# Decoupling the two spins with squares of Cholesky vectors: the valence electrons of beryllium dihydride

Beryllium dihydride (BeH₂, SMILES [BeH2]). It lies along z. Bond lengths in Å: Be–H2, Be–H3 1.28. We keep 4 electrons in 6 localized RHF/6-31G* orbitals, and freeze the other 2. Filled in the mean field: 1 = σ(Be–H2), 2 = σ(Be–H3). Empty: 3 = px(Be), 4 = py(Be), 5 = σ*(Be–H2), 6 = σ*(Be–H3). The exchange integrals (pq|pq) listed below are rounded up, to keep the repulsion positive.

H = Σ h_pq E_pq + ½ Σ (pq|rs) (E_pq E_rs − δ_qr E_ps), where E_pq = a†_p↑ a_q↑ + a†_p↓ a_q↓. It is defined by these rounded integrals, in units of 5 millihartree, with h_pq = h_qp and (pq|rs) = (qp|rs) = (rs|pq). Any others are zero.
h11 = −308, h22 = −308, h33 = −227, h44 = −227, h55 = −160, h66 = −160, h12 = −2, h15 = 9, h26 = 9, h56 = −40
(11|11) = 115, (11|22) = 49, (11|33) = 66, (11|44) = 66, (11|55) = 107, (11|66) = 52, (22|22) = 115, (22|33) = 66, (22|44) = 66, (22|55) = 52, (22|66) = 107, (33|33) = 73, (33|44) = 65, (33|55) = 65, (33|66) = 65, (44|44) = 73, (44|55) = 65, (44|66) = 65, (55|55) = 108, (55|66) = 55, (66|66) = 108
(12|12) = 1, (13|13) = 6, (14|14) = 6, (15|15) = 26, (16|16) = 2, (23|23) = 6, (24|24) = 6, (25|25) = 2, (26|26) = 26, (34|34) = 4, (35|35) = 6, (36|36) = 6, (45|45) = 6, (46|46) = 6, (56|56) = 2
(11|12) = −1, (11|15) = −21, (11|16) = −5, (11|25) = 4, (11|26) = 6, (11|56) = −3, (22|12) = −1, (22|15) = 6, (22|16) = 4, (22|25) = −5, (22|26) = −21, (22|56) = −3, (33|12) = 1, (33|15) = 6, (33|26) = 6, (44|12) = 1, (44|15) = 6, (44|26) = 6, (55|12) = −1, (55|15) = −24, (55|16) = −3, (55|25) = 3, (55|26) = 6, (55|56) = −3, (66|12) = −1, (66|15) = 6, (66|16) = 3, (66|25) = −3, (66|26) = −24, (66|56) = −3
(12|15) = 2, (12|26) = 2, (13|23) = 3, (13|35) = 5, (13|36) = 3, (14|24) = 3, (14|45) = 5, (14|46) = 3, (15|16) = 1, (15|25) = −1, (15|26) = 1, (15|56) = 1, (16|26) = −1, (23|35) = 3, (23|36) = 5, (24|45) = 3, (24|46) = 5, (25|26) = 1, (26|56) = 1, (35|36) = 3, (45|46) = 3

Proved bounds are rounded outwards, and the gaps between them come from the printed numbers. Means, estimates and other approximate numbers below are rounded one at a time, so a list of them can miss its exact total in the last digit, and one that shows as zero may just be small. The bounds and gains that are used to compare choices come from unrounded coefficients, so a proof with rounded ones can differ from them. Choices that are combined are tuned again together, so their gains do not simply add.

The aim is to bound the lowest energy E of 4 electrons from below. Every level has a state with two electrons of each spin. One spin then has 15 states, against 225 for both together. So the plan is to pay for the repulsion between opposite spins with squares, and to solve what is left for each spin exactly.

## A trial state

H is small enough to diagonalize numerically, so we use the ground state and its energy to choose a short trial state, allowing up to seven configurations and 26 determinants in all. For an upper bound, mix these configurations, where |2000↑↓⟩ means a†_1↑ a†_1↓ a†_5↑ a†_6↓ acting on the vacuum, and so on:
φ1 = |220000⟩
φ2 = |200002⟩ + |020020⟩
φ3 = |202000⟩ + |200200⟩ + |022000⟩ + |020200⟩
φ4 = |2000↑↓⟩ − |2000↓↑⟩ + |0200↑↓⟩ − |0200↓↑⟩
φ5 = |↑↓2000⟩ − |↓↑2000⟩ + |↑↓0200⟩ − |↓↑0200⟩
φ6 = |200020⟩ + |020002⟩
φ7 = |000022⟩
The determinant |220000⟩ has the energy −2·308 − 2·308 + 115 + 115 + 4·49 − 2·1 = −808. By the Slater–Condon rules, the lower triangle of ⟨φi|H + 808|φj⟩ is
φ1: 0
φ2: 52, 598
φ3: 24, 24, 732
φ4: 4, −200, 24, 1340
φ5: −12, 0, −32, 0, 468
φ6: 4, 6, 24, −200, 0, 942
φ7: 0, 52, 0, −4, 0, 4, 600
Take ψ = 200 φ1 − 18 φ2 − 5 φ3 − 3 φ4 + 5 φ5 − φ6 + 2 φ7. Then ⟨ψ|H + 808|ψ⟩ = −233062 and ⟨ψ|ψ⟩ = 40890, so E ≤ −808 − 233062/40890 ≤ −813.69.

## The repulsion between the spins

For one spin, let δn1 be the occupation of orbital 1 less its value in φ1, let T12 = a†_1 a_2 + a†_2 a_1, and so on, and let X_pq be δn_p for p = q and T_pq for p < q. Then
H = −328 + H↑ + H↓ + C, with C = Σ (pq|rs) X_pq↑ X_rs↓.
Here H↑ has all the terms that act only on up electrons, along with the mean field of the down electrons in φ1, and likewise H↓. Eliminate δn6, since the δn add up to zero, and factorize C by Cholesky's method, each time taking the largest remaining diagonal element among the T that excite φ1. Stop at a limit of seven vectors. With the vectors rounded, and their weights lowered to keep the rest positive,
C = 25.8 L1↑ L1↓ + 25.8 L2↑ L2↓ + 5.9 L3↑ L3↓ + 5.9 L4↑ L4↓ + 4.5 L5↑ L5↓ + 4.5 L6↑ L6↓ + 1.9 L7↑ L7↓ + C′
L1 = T15 − 1.04 δn1 − 1.15 δn5 + 0.08 T12 + 0.04 T16 − 0.04 T25 + 0.04 T26 + 0.04 T56
L2 = T26 + 1.2 δn1 + 0.12 δn2 + 1.16 δn3 + 1.16 δn4 + 1.2 δn5 + 0.07 T12 − 0.04 T16 + 0.04 T25 + 0.04 T56
L3 = T13 + 0.5 T23 + 0.83 T35 + 0.5 T36
L4 = T14 + 0.5 T24 + 0.83 T45 + 0.5 T46
L5 = T23 + 0.01 T13 + 0.12 T35 + 0.78 T36
L6 = T24 + 0.01 T14 + 0.12 T45 + 0.78 T46
L7 = T16 − 2.97 δn1 + 0.59 δn2 − 0.94 δn3 − 0.94 δn4 − 1.86 δn5 − 0.01 T12 − 0.02 T15 + 0.04 T25
Exact elimination shows that the matrix of C′ is positive too, so C′ is a sum of more such terms.

## The plain squares

The square (L↑ + L↓)² shows that L↑ L↓ ≥ −½ L↑² − ½ L↓². Using this for every term cancels the repulsion within each spin too, and leaves each spin the one-electron operator
F = −280 − 58 δn1 − 58 δn2 − 13.5 δn3 − 13.5 δn4 + 83 δn5 + 83 δn6 − 7 T12 − 3.5 T15 − 5.5 T16 − 5.5 T25 − 3.5 T26 − 53 T56
Its lowest eigenvalue, rounded down and checked in exact arithmetic, gives Onsager's bound, E ≥ −328 − 2·280.87 = −889.74, which is about 76.05 below the upper bound. In φ1, each T_ia from a filled to an empty orbital has ⟨T_ia²⟩ = 1, so these squares have the mean Σ (ia|ia) = 6 + 6 + 26 + 2 + 6 + 6 + 2 + 26 = 80.

## Squares that nearly vanish

Let A be the anti-Hermitian partner of L, with a†_i a_a − a†_a a_i in place of each such T_ia, and no other terms. Then L + A annihilates φ1. For any w > 0 and any y,
w |L↑ + y A↑ + L↓/4w|² = ½ L↑ L↓ + w |L↑ + y A↑|² + L↓²/16w,
where |B|² = B†B, and the same square with the spins exchanged pays for the other half. The plain square has w = ¼ and y = 0. With y near 1, a larger w lowers φ1 less, but lowers the state that L excites more. Suppose that L has the weight K, and that the state excited by its first T lies Δ above φ1 in F. If nothing else mattered, the best values would be w = √(Δ² + K²)/4K and y = Δ/√(Δ² + K²), and would raise the bound by K + Δ − √(Δ² + K²).

That estimate takes each vector alone, and ignores all other states and terms. The last column is what each really adds to those above it, with every w and y tuned (computed, not proved).

| vector | K | Δ | estimated w | estimated gain | computed gain |
| --- | --- | --- | --- | --- | --- |
| L1 | 25.8 | 141 | 1.4 | 23.46 | 20.05 |
| L2 | 25.8 | 141 | 1.4 | 23.46 | 19.57 |
| L3 | 5.9 | 44.5 | 1.9 | 5.51 | 8.26 |
| L4 | 5.9 | 44.5 | 1.9 | 5.51 | 7.31 |
| L5 | 4.5 | 44.5 | 2.5 | 4.27 | 3.54 |
| L6 | 4.5 | 44.5 | 2.5 | 4.27 | 2.98 |
| L7 | 1.9 | 141 | 18.6 | 1.89 | 1.67 |

Treat L1, L2, L3, L4, L5, L6 and L7, and keep the plain squares for the rest. Each spin is then left with the matrix F − Σ K (w |L + y A|² + L²/16w − ½ L²). Rounding can spoil the best w and y, so for a proof we tune them three times, with different safety margins, and keep the best rounded set.
Tuning gives (w, y) = (0.75, 0.98) for L1, (w, y) = (0.7, 0.96) for L2, (w, y) = (0.51, 0.95) for L3, (w, y) = (0.51, 0.95) for L4, (w, y) = (0.53, 0.97) for L5, (w, y) = (0.53, 0.97) for L6 and (w, y) = (0.75, 1.02) for L7. With one spin's occupations written in a row, the lowest diagonal elements of its matrix are then about
110000: −248.8, 101000: −242.3, 011000: −245.0, 100100: −242.3, 010100: −245.0, 001100: −248.3, 010010: −191.1, 001001: −189.6
Its lowest eigenvector has a weight of about 0.98 on the mean field, and its lowest eigenvalue is at least −249.24. So E ≥ −328 − 2·249.24 = −826.48.

The lower bound is at most 12.79 below the upper bound. Evaluating each nonnegative part in ψ shows where that slack lies.

| part | slack |
| --- | --- |
| the squares for L1 | 1.10 |
| the squares for L2 | 1.33 |
| the squares for L3 | 1.35 |
| the squares for L4 | 1.35 |
| the squares for L5 | 0.91 |
| the squares for L6 | 0.91 |
| the squares for L7 | 0.43 |
| the plain squares for the rest of C | 3.03 |
| each spin's matrix, above its lowest eigenvalue | 2.37 |
| rounding of the total and of the rows above | 0.01 |

We also tried measuring each X in the squares from a new centre, found by a numerical search. A proof with the new centres raises the bound by only about 1.08, so keep the simpler one.

## Result

So −826.48 ≤ E ≤ −813.69 is proved for this Hamiltonian. The window is 12.79 wide (about 64 millihartree), against the 5.69 by which the upper bound lies below the mean-field determinant. Diagonalizing in floating point gives E ≈ −813.82, which isn't part of the proof.

# The same method for two C–S σ bonds of the molecule CC1SC1=S with its S3–C4 bond stretched to 1.90 Å

The molecule C₃H₄S₂ (SMILES CC1SC1=S, with its heavy atoms numbered from the left), with its S3–C4 bond stretched from 1.72 to 1.90 Å. Bond lengths in Å: C2–S3 1.87. We keep 4 electrons in 4 delocalized RHF/6-31G orbitals, named by their main parts, and freeze the other 50. Filled in the mean field: 1 = σ(C2–S3) + σ(S3–C4), 2 = σ(C2–S3) − σ(S3–C4). Empty: 3 = σ*(S3–C4) + σ*(C2–S3), 4 = σ*(S3–C4) − σ*(C2–S3). The exchange integrals (pq|pq) listed below are rounded up, to keep the repulsion positive.

H = Σ h_pq E_pq + ½ Σ (pq|rs) (E_pq E_rs − δ_qr E_ps), where E_pq = a†_p↑ a_q↑ + a†_p↓ a_q↓. It is defined by these rounded integrals, in millihartree, with h_pq = h_qp and (pq|rs) = (qp|rs) = (rs|pq). Any others are zero.
h11 = −2042, h22 = −1646, h33 = −1240, h44 = −1271, h12 = −3, h13 = −35, h14 = −79, h23 = −18, h24 = 5, h34 = −18
(11|11) = 503, (11|22) = 417, (11|33) = 421, (11|44) = 441, (22|22) = 417, (22|33) = 381, (22|44) = 390, (33|33) = 442, (33|44) = 359, (44|44) = 461
(12|12) = 77, (13|13) = 70, (14|14) = 91, (23|23) = 83, (24|24) = 41, (34|34) = 40
(11|12) = 1, (11|13) = 3, (11|14) = 7, (11|23) = 42, (11|24) = −17, (11|34) = 4, (22|12) = 2, (22|13) = 12, (22|14) = 30, (22|23) = −18, (22|24) = 10, (22|34) = −1, (33|12) = −46, (33|13) = −50, (33|14) = −2, (33|23) = 43, (33|24) = 4, (33|34) = 28, (44|12) = 49, (44|13) = 48, (44|14) = −4, (44|23) = 9, (44|24) = −25, (44|34) = −33
(12|13) = 48, (12|14) = −20, (12|23) = −7, (12|24) = −12, (12|34) = −43, (13|14) = 11, (13|23) = −42, (13|24) = −19, (13|34) = −30, (14|23) = −57, (14|24) = 42, (14|34) = 35, (23|24) = −24, (23|34) = −1, (24|34) = 20

The aim is to bound the lowest energy E of 4 electrons from below. Every level has a state with two electrons of each spin. One spin then has 6 states, against 36 for both together.

## A trial state

H is small enough to diagonalize numerically, so we use the ground state and its energy to choose a short trial state, allowing up to seven configurations and 26 determinants in all. For an upper bound, mix these configurations, where |↑↓20⟩ means a†_1↑ a†_2↓ a†_3↑ a†_3↓ acting on the vacuum, and so on:
φ1 = |2200⟩
φ2 = |↑↑↓↓⟩ − 2|↑↓↑↓⟩ + |↑↓↓↑⟩ + |↓↑↑↓⟩ − 2|↓↑↓↑⟩ + |↓↓↑↑⟩
φ3 = |2020⟩
φ4 = |0202⟩
φ5 = |↑↓20⟩ − |↓↑20⟩
φ6 = |0220⟩
φ7 = |↑↓02⟩ − |↓↑02⟩
The determinant |2200⟩ has the energy −2·2042 − 2·1646 + 503 + 417 + 4·417 − 2·77 = −4942. By the Slater–Condon rules, the lower triangle of ⟨φi|H + 4942|φj⟩ is
φ1: 0
φ2: −342, 14238
φ3: 83, −84, 867
φ4: 91, −84, 0, 1464
φ5: 84, −222, −104, 0, 2322
φ6: 70, 258, 77, 40, −102, 1387
φ7: −84, 354, 0, 110, 80, 0, 2394
Take ψ = 100 φ1 + 2 φ2 − 9 φ3 − 6 φ4 − 4 φ5 − 5 φ6 + 4 φ7. Then ⟨ψ|H + 4942|ψ⟩ = −310768 and ⟨ψ|ψ⟩ = 10254, so E ≤ −4942 − 310768/10254 ≤ −4972.3.

## The repulsion between the spins

For one spin, let δn1 be the occupation of orbital 1 less its value in φ1, let T12 = a†_1 a_2 + a†_2 a_1, and so on, and let X_pq be δn_p for p = q and T_pq for p < q. Then
H = −1754 + H↑ + H↓ + C, with C = Σ (pq|rs) X_pq↑ X_rs↓.
Eliminate δn4, since the δn add up to zero, and factorize C by Cholesky's method, each time taking the largest remaining diagonal element among the T that excite φ1. With the vectors rounded, and their weights lowered to keep the rest positive,
C = 89 L1↑ L1↓ + 68 L2↑ L2↓ + 29 L3↑ L3↓ + 10 L4↑ L4↓ + C′
L1 = T14 + 0.12 δn1 + 0.37 δn2 + 0.02 δn3 − 0.22 T12 + 0.12 T13 − 0.63 T23 + 0.46 T24 + 0.38 T34
L2 = T13 − 0.67 δn1 − 0.58 δn2 − 1.43 δn3 + 0.73 T12 − 0.51 T23 − 0.35 T24 − 0.5 T34
L3 = T23 + 0.55 δn1 − 0.88 δn2 − 0.48 δn3 + 0.2 T12 − 0.02 T13 − 0.03 T14 − 0.34 T24 + 0.1 T34
L4 = T24 − 0.71 δn1 − 0.25 δn2 − 1.01 δn3 + 1.56 T12 − 0.03 T13 + 0.07 T14 − 0.05 T23 − 0.62 T34
Exact elimination shows that the matrix of C′ is positive too, so C′ is a sum of more such terms.

## The plain squares

The square (L↑ + L↓)² shows that L↑ L↓ ≥ −½ L↑² − ½ L↓². Using this for every term cancels the repulsion within each spin too, and leaves each spin the one-electron operator
F = −1736.5 − 572.5 δn1 − 287 δn2 + 46.5 δn3 + 74.5 δn4 + 1.5 T12 + 4.5 T13 + 14.5 T14 − 16.5 T23 + 9 T24 − 3 T34
Its lowest eigenvalue, rounded down and checked in exact arithmetic, gives Onsager's bound, E ≥ −1754 − 2·1737.9 = −5229.8, which is about 257.5 below the upper bound. In φ1, each T_ia from a filled to an empty orbital has ⟨T_ia²⟩ = 1, so these squares have the mean Σ (ia|ia) = 70 + 91 + 83 + 41 = 285.

## Squares that nearly vanish

The last column is what each really adds to those above it, with every w and y tuned (computed, not proved).

| vector | K | Δ | estimated w | estimated gain | computed gain |
| --- | --- | --- | --- | --- | --- |
| L1 | 89 | 647 | 1.8 | 82.9 | 116.0 |
| L2 | 68 | 619 | 2.3 | 64.3 | 79.8 |
| L3 | 29 | 333.5 | 2.9 | 27.7 | 21.3 |
| L4 | 10 | 361.5 | 9.0 | 9.9 | 5.7 |

Treat L1, L2, L3 and L4, and keep the plain squares for the rest.
Tuning gives (w, y) = (0.64, 0.91) for L1, (w, y) = (0.76, 1.01) for L2, (w, y) = (0.5, 0.95) for L3 and (w, y) = (0.53, 0.91) for L4. With one spin's occupations written in a row, the diagonal elements of its matrix are then about
1100: −1624, 1010: −1575, 0110: −1329, 1001: −1465, 0101: −1269, 0011: −1355
Its lowest eigenvector has a weight of about 0.92 on the mean field, and its lowest eigenvalue is at least −1626.5. So E ≥ −1754 − 2·1626.5 = −5007.

The lower bound is at most 34.7 below the upper bound.

| part | slack |
| --- | --- |
| the squares for L1 | 7.0 |
| the squares for L2 | 5.0 |
| the squares for L3 | 4.7 |
| the squares for L4 | 2.8 |
| the plain squares for the rest of C | 5.4 |
| each spin's matrix, above its lowest eigenvalue | 9.7 |
| rounding of the total and of the rows above | 0.1 |

## Recentring

Each spin can now move away from the mean field without paying for the repulsion between the two spins' displacements. To make it pay, measure each X from a new centre x. Then
C = Σ (pq|rs) [(X↑ − x)_pq (X↓ − x)_rs + x_pq (X↑ + X↓ − x)_rs].
Treat the first term as before, with the same A, and give each spin its own linear term and half of the constant. The best centres are the means of the X in the lowest state, or mixture of states, that results.

In the present eigenvector, the largest means are about −0.10 for T14, 0.49 for T23 and −0.14 for T24. A numerical search leads to the centres −0.01 for δn1, −0.05 for δn2, 0.05 for δn3, 0.01 for δn4, 0.01 for T12, 0.02 for T13, 0.01 for T14, 0.01 for T23, −0.01 for T24 and −0.02 for T34.
Tuning gives (w, y) = (0.69, 0.87) for L1, (w, y) = (0.83, 1) for L2, (w, y) = (0.55, 0.86) for L3 and (w, y) = (0.8, 1) for L4. With one spin's occupations written in a row, the diagonal elements of its matrix are then about
1100: −1623, 1010: −1591, 0110: −1358, 1001: −1488, 0101: −1287, 0011: −1394
Its lowest eigenvector has a weight of about 1.00 on the mean field, and its lowest eigenvalue is at least −1623.4. So E ≥ −1754 − 2·1623.4 = −5000.8.

The lower bound is at most 28.5 below the upper bound.

| part | slack |
| --- | --- |
| the squares for L1 | 6.8 |
| the squares for L2 | 4.3 |
| the squares for L3 | 4.7 |
| the squares for L4 | 2.1 |
| the plain squares for the rest of C | 5.4 |
| each spin's matrix, above its lowest eigenvalue | 5.2 |

## Result

So −5000.8 ≤ E ≤ −4972.3 is proved for this Hamiltonian. The window is 28.5 millihartree wide, against the 30.3 by which the upper bound lies below the mean-field determinant. Diagonalizing in floating point gives E ≈ −4976.4, which isn't part of the proof.